When does a Dirac level dive? Critical couplings of the softened Coulomb field 1/√(r² + 0.02r)

In the continuum in three dimensions (ħ = c = 1, unit mass), the radial Dirac equations are G′ + κG/r = (1 + E − V)F and F′ − κF/r = (1 − E + V)G. Here V = −ζf, with f = 1/√(r² + 0.02r). For κ = −1, 1 and −2, bound the ζ at which the lowest level reaches the lower continuum, E = −1. Errors are relative to that ζ.

Bounds are rounded outwards (lower ones down, upper ones up). Errors come from the printed numbers.

At E = −1, eliminating F leaves the form ∫[(G′ + κG/r)²/(ζf) + (2 − ζf)G²] dr, which is positive until the level dives. Completing the square with any y(r) gives ζ ≥ inf L, where L = (2 + y′ − 2κy/r)/((1 + y²)f). Setting the form to zero for a trial G, with averages in G², gives ζ ≤ (1 + √(1 + PK))/P, with P = ⟨f⟩ and K = ⟨(G′/G + κ/r)²/f⟩. From a simple start, and with coefficients from convex optimization, each step adds the term that does best and can be rounded and proved in interval arithmetic, with near ties going to the shorter formula. A few of the others, picked by rank, are compared with it, using unrounded and uncertified optima. The tables give L at a few radii, the lower bound's error, and the time to round and prove it. Errors are measured from the middle of a validated node count's interval.

Take κ = −1.
1. With y = 0.9, L = (2 + 1.8/r)/(1.81f) ≥ 1.2, tightest at r ≈ 0.090.
2. Adding ln(1 + 100r) removes 90% of the error. That gain would be 94% as large with r/(0.2 + r) and 50% with r/(0.0004 + r²). With y = 0.16 + 0.3 ln(1 + 100r), y′ + 2y/r = 0.32/r + 0.6 ln(1 + 100r)/r + 30/(1 + 100r) and L ≥ 1.376, tightest at r ≈ 0.14.
3. Adding √r removes 82% of the error. That gain would be 97% as large with r/(0.05 + r) and 32% with e^(−50r). With y = 0.18 + 0.195 ln(1 + 100r) + 0.798√r, y′ + 2y/r = 0.36/r + 0.39(ln(1 + 100r)/r + 50/(1 + 100r)) + 1.995/√r and L ≥ 1.3924, tightest at r ≈ 0.034 and 0.26.
4. Adding ln(1 + 20r) removes 80% of the error. That gain would be about as large with 1/(0.02 + r) and 55% with r/√(0.01 + r²). With y = 0.13 + 0.229 ln(1 + 100r) + 1.065√r − 0.1072 ln(1 + 20r), y′ + 2y/r = 0.26/r + 0.458(ln(1 + 100r)/r + 50/(1 + 100r)) + 2.6625/√r − 0.2144(ln(1 + 20r)/r + 10/(1 + 20r)) and L ≥ 1.39537, tightest at r ≈ 0.017, 0.12 and 0.52.
A node count gives 1.396097 < ζ < 1.396098.
step | L(0.008) | L(0.035) | L(0.1) | L(0.29) | L(0.9) | error | time
1 | 1.88 | 1.30 | 1.21 | 1.36 | 2.01 | 14% | 10 ms
2 | 1.382 | 1.392 | 1.378 | 1.396 | 1.574 | 1.4% | 70 ms
3 | 1.4359 | 1.3926 | 1.3941 | 1.3925 | 1.4118 | 0.26% | 0.1 s
4 | 1.40277 | 1.39591 | 1.39542 | 1.39552 | 1.39595 | 0.052% | 0.2 s
G = r e^(−9.9r) has P ≈ 8.63493 and K = ⟨9.9²/f⟩ ≈ 15.7881, so ζ ≤ 1.473 (5.5%). G = r e^(−6.8√r) has P ≈ 7.82168 and K = ⟨(3.4/√r)²/f⟩ ≈ 12.5334, so ζ ≤ 1.4002 (0.29%).

Take κ = 1.
1. With y = −0.9, L = (2 + 1.8/r)/(1.81f) ≥ 1.2, tightest at r ≈ 0.090.
2. Adding ln(1 + 100r) removes 83% of the error. That gain would be 94% as large with 1/(0.05 + r). With y = −1.9 + 0.487 ln(1 + 100r), y′ − 2y/r = 3.8/r + 0.974(50/(1 + 100r) − ln(1 + 100r)/r) and L ≥ 1.472, tightest at r ≈ 0.044 and 0.49.
3. Adding r/√(0.0004 + r²) removes 75% of the error. That gain would be 98% as large with r/(0.000025 + r²). With y = −3 + 0.465 ln(1 + 100r) + 1.15r/√(0.0004 + r²), y′ − 2y/r = 6/r + 0.93(50/(1 + 100r) − ln(1 + 100r)/r) − 57.5(1 + 5000r²)/(1 + 2500r²)^(3/2) and L ≥ 1.514, tightest at r ≈ 0.013 and 0.069.
A node count gives 1.52769 < ζ < 1.52770.
step | L(0.006) | L(0.026) | L(0.075) | L(0.21) | L(0.7) | error | time
1 | 2.08 | 1.36 | 1.21 | 1.28 | 1.79 | 21% | 10 ms
2 | 1.941 | 1.496 | 1.488 | 1.516 | 1.503 | 3.6% | 70 ms
3 | 1.602 | 1.529 | 1.515 | 1.523 | 1.591 | 0.90% | 0.2 s
G = r² e^(−15r) has P ≈ 6.87384 and K = ⟨(3/r − 15)²/f⟩ ≈ 17.0562, so ζ ≤ 1.73 (13%). G = r² e^(−12r^(1/3)) has P ≈ 5.69254 and K = ⟨(3/r − 4/r^(2/3))²/f⟩ ≈ 10.2796, so ζ ≤ 1.5310 (0.22%).

Take κ = −2.
1. With y = 0.9, L = (2 + 3.6/r)/(1.81f) ≥ 2.29, tightest at r ≈ 0.13.
2. Adding ln(1 + 50r) removes 95% of the error. That gain would be 94% as large with r/(0.2 + r). With y = 0.28 + 0.309 ln(1 + 50r), y′ + 4y/r = 1.12/r + 1.236 ln(1 + 50r)/r + 15.45/(1 + 50r) and L ≥ 2.4462, tightest at r ≈ 0.038 and 0.22.
3. Adding e^(−10r) removes 76% of the error. That gain would be 92% as large with r e^(−5r). With y = 0.11 + 0.3758 ln(1 + 50r) + 0.146e^(−10r), y′ + 4y/r = 0.44/r + 1.5032 ln(1 + 50r)/r + 18.79/(1 + 50r) + 0.292(2/r − 5)e^(−10r) and L ≥ 2.4526, tightest at r ≈ 0.047 and 0.39.
A node count gives 2.45467 < ζ < 2.45468.
step | L(0.02) | L(0.062) | L(0.14) | L(0.32) | L(0.8) | error | time
1 | 2.84 | 2.37 | 2.29 | 2.41 | 2.91 | 6.7% | 20 ms
2 | 2.4679 | 2.4493 | 2.4490 | 2.4511 | 2.5368 | 0.35% | 70 ms
3 | 2.4679 | 2.4527 | 2.4530 | 2.4531 | 2.4757 | 0.085% | 0.2 s
G = r² e^(−14r) has P ≈ 6.44894 and K = ⟨14²/f⟩ ≈ 36.8969, so ζ ≤ 2.553 (4.0%). G = r^(5/2) e^(−15r^(1/3)) has P ≈ 5.99136 and K = ⟨(0.5/r − 5/r^(2/3))²/f⟩ ≈ 31.2265, so ζ ≤ 2.4560 (0.054%).

The local and trial bounds alone prove that κ = −1 dives before κ = 1, and prove that κ = 1 dives before κ = −2. With ζ = Z/137, they put the critical charge for κ = −1 between 191.1 and 191.9.